Extended Bose–Hubbard model on the star lattice at fixed chemical potential: moment bootstrap

Each site of the infinite star lattice (the 3.12.12 tiling, whose triangles are joined by link bonds) holds any number of bosons, n = b†b. A site has 2 triangle bonds and 1 link bond.
H = −Σ_triangle (b_i†b_j + h.c.) − ½ Σ_link (b_i†b_j + h.c.) + (3/2) Σ_triangle n_i n_j + ¾ Σ_link n_i n_j + 3 Σ n_i(n_i − 1) − 4 Σ n_i.
Bound e, the lowest energy per site over all particle numbers.

Bounds and proved ranges are rounded outwards (lower ends down, upper ends up). Gaps come from the rounded bounds.

For a first lower bound, dropping (b_i − b_j)†(b_i − b_j) ≥ 0 and n_i n_j ≥ 0 from every bond leaves 3n(n − 1) − (13/2)n on each site. For n = 0, 1, 2, … this convex function starts 0, −13/2, −7, −3/2, 10, so e ≥ −7.

Trial states give the upper bounds −2.966 from a mean-field product with ⟨n⟩ = 0.86 and |⟨b⟩| = 0.80; −3.250 from a product of clusters of 3 sites.

The bootstrap works with the moments of a large periodic lattice's ground state, which stays a ground state when averaged over the space group, complex conjugation and the global phase. Let 1 be a neighbour of site 0 across a triangle bond and 2 be a neighbour across a link bond, and average over the choices. Then
e = −4⟨n⟩ + 3⟨b†²b²⟩ − 2⟨b₀†b₁⟩ − ½⟨b₀†b₂⟩ + (3/2)⟨n₀n₁⟩ + (3/8)⟨n₀n₂⟩.
Minimizing this under constraints that the ground state obeys gives a lower bound. For any operators O, the matrix ⟨O†O′⟩ is positive (positivity), and ⟨[H, O]⟩ = 0 (stationarity). As no O can lower the energy, the matrix G(O, O′) = ½⟨O†[H, O′] + O′†[H, O]⟩ is positive too (stability). For example,
G(b, b) = 4⟨n⟩ − 6⟨b†²b²⟩ + 2⟨b₀†b₁⟩ + ½⟨b₀†b₂⟩ − 3⟨n₀n₁⟩ − ¾⟨n₀n₂⟩
G(b†, b†) = −4 + (47/4)⟨n⟩ + 6⟨b†²b²⟩ − 2⟨b₀†b₁⟩ − ½⟨b₀†b₂⟩ + 3⟨n₀n₁⟩ + ¾⟨n₀n₂⟩
G(n, n) = 2⟨b₀†b₁⟩ + ½⟨b₀†b₂⟩
G(b², b²) = 2⟨b†²b²⟩ − 12⟨b†³b³⟩ + 4⟨b₀†²b₀b₁⟩ + ⟨b₀†²b₀b₂⟩ − 6⟨b₀†²b₁†b₀²b₁⟩ − (3/2)⟨b₀†²b₂†b₀²b₂⟩
G(b†b², b†b²) = −2⟨b†²b²⟩ − 14⟨b†³b³⟩ − 6⟨b†⁴b⁴⟩ + 4⟨b₀†²b₀b₁⟩ + ⟨b₀†²b₀b₂⟩ − 3⟨b₀†²b₁†b₀²b₁⟩ − ¾⟨b₀†²b₂†b₀²b₂⟩ + 2⟨b₀†³b₀²b₁⟩ + ½⟨b₀†³b₀²b₂⟩ − 3⟨b₀†³b₁†b₀³b₁⟩ − ¾⟨b₀†³b₂†b₀³b₂⟩
G(b†², b†²) = −4 + 79⟨n⟩ + 70⟨b†²b²⟩ + 12⟨b†³b³⟩ − 8⟨b₀†b₁⟩ − 2⟨b₀†b₂⟩ + 24⟨n₀n₁⟩ + 6⟨n₀n₂⟩ − 4⟨b₀†²b₀b₁⟩ − ⟨b₀†²b₀b₂⟩ + 6⟨b₀†²b₁†b₀²b₁⟩ + (3/2)⟨b₀†²b₂†b₀²b₂⟩
G(b, b†b²) = −2⟨b†²b²⟩ − 6⟨b†³b³⟩ + 2⟨b₀†²b₀b₁⟩ + ½⟨b₀†²b₀b₂⟩ − 3⟨b₀†²b₁†b₀²b₁⟩ − ¾⟨b₀†²b₂†b₀²b₂⟩

The first rung is positivity for the operators 1, b₀², b₀³, and b, b† and n on site 0 and its 3 neighbours. Later rungs add stationarity and stability, which grow with the moments in use, and these groups of operators with their adjoints (not counting any that the first rung has):
hops (6 operators): b_i†b_j, n_j on bonds at site 0
far (36 operators): b within four steps
two-step (14 operators): b_i†b_k for two-step paths that contain site 0, other than the hops
cubics (32 operators): b_i, n_i b_i, n_i b_j, b_i†b_j² on the hops' bonds
pairs (13 operators): b_i², b_i b_j there
quartics (19 operators): b_i†²b_i², b_i†²b_i b_j, n_i n_j there
integers: ⟨O†(n₀ − m)(n₀ − m − 1)O′⟩ is positive, for m = 0…3 and O of degree 2 or less
Each dual certificate is checked in interval arithmetic. Its residual is controlled by a priori bounds ⟨b†ᵏbᵏ⟩ ≤ 2.1, 2.3, 1.7, 1.4, … for k = 1, 2, …, which follow from G(bᵏ, bᵏ) ≥ 0.

Each row keeps the earlier constraints. Where there was a choice, the first column shows the gap that each candidate would leave, and the best was taken. Gaps to −3.250 are relative to the size of the best trial state's hopping energy, which is 1.77.
gap if added | added | moments | largest matrix | e ≥ | gap | seconds (other candidates excluded)
– | first rung | 9 | 5 | −4.626 | 78% | 0.03
– | stationarity and stability | 24 | 5 | −4.626 | 78% | 0.03
hops 20%, far 78%, two-step 34%, cubics 23%, pairs 78%, quartics 78%, integers 77% | hops | 77 | 11 | −3.612 | 20% | 0.05
far 20%, two-step 17%, cubics 15%, pairs 16%, quartics 14%, integers 20% | quartics | 166 | 30 | −3.501 | 14% | 0.1
far 14%, two-step 12%, cubics 12%, pairs 13%, integers 13% | two-step | 214 | 44 | −3.461 | 12% | 0.2
far 12%, cubics 9.8%, pairs 10%, integers 10% | cubics | 426 | 44 | −3.424 | 9.8% | 0.5
far 8.4%, pairs 9.6%, integers 9.5% | far | 1254 | 44 | −3.398 | 8.4% | 4
pairs 8.1%, integers 7.9% | integers | 1258 | 44 | −3.390 | 7.9% | 4
– | pairs | 1259 | 44 | −3.389 | 7.9% | 5
The last rung has 124 stationarity equations. Its gap is 12% without stability, 10% without hops, 9.9% without cubics, 9.9% without quartics, 9.5% without far, 9.2% without two-step, 8.1% without integers, 8.0% without stationarity and still 7.9% without pairs.

Some optimal moments of the first and last rungs follow. They are uncertified, and quantities at an optimum use their unrounded values. Extremizing a moment on the last rung, with the energy held below the best trial state's, proves a range for it. A dash marks a first-rung moment that isn't in e, or a range that wasn't calculated.
moment | first rung | last rung | proved range
⟨n⟩ | 1.00 | 0.89 | 0.74 to 1.02
⟨b†²b²⟩ | 0.00 | 0.25 | 0.12 to 0.40
⟨b₀†b₁⟩ | 1.00 | 0.77 | 0.61 to 0.88
⟨b₀†b₂⟩ | 1.000 | 0.583 | –
⟨n₀n₁⟩ | 1.000 | 0.654 | –
⟨b†³b³⟩ | – | 0.022 | –
At the last optimum, G(b, b†b²)² ≤ G(b, b) G(b†b², b†b²) reads 0.148² ≤ 1.40 × 0.661. The bounds leave open whether the density is exactly 1. Maximizing e under the same constraints, with no trial state, gives e ≤ −2.435. In all, −3.389 ≤ e ≤ −3.250. Fitted to the last rung's moments, the operator A ≈ b₀ + 1.13n₀b₀ − 0.62 Σ_triangle b_j − 0.27 Σ_link b_j + 0.026n₀ Σ_triangle b_j + 0.0039n₀ Σ_link b_j − 0.13 Σ_triangle n_j b_j + 0.098 Σ_link n_j b_j has ⟨A†A⟩ = 0.0061 before rounding, against 0.89 for its first term alone, so its square is a nearly tight constraint.

With stationarity, stability, hops, quartics and two-step added, at other chemical potentials:
coefficient of Σ n | e ≥ | trial state's e | ⟨n⟩
−1 | −1.28 | −1.11 | 0.37 to 0.72
−5/2 | −2.27 | −2.06 | 0.52 to 0.88
−11/2 | −4.90 | −4.68 | 0.83 to 1.20
−7 | −6.57 | −6.34 | 0.99 to 1.36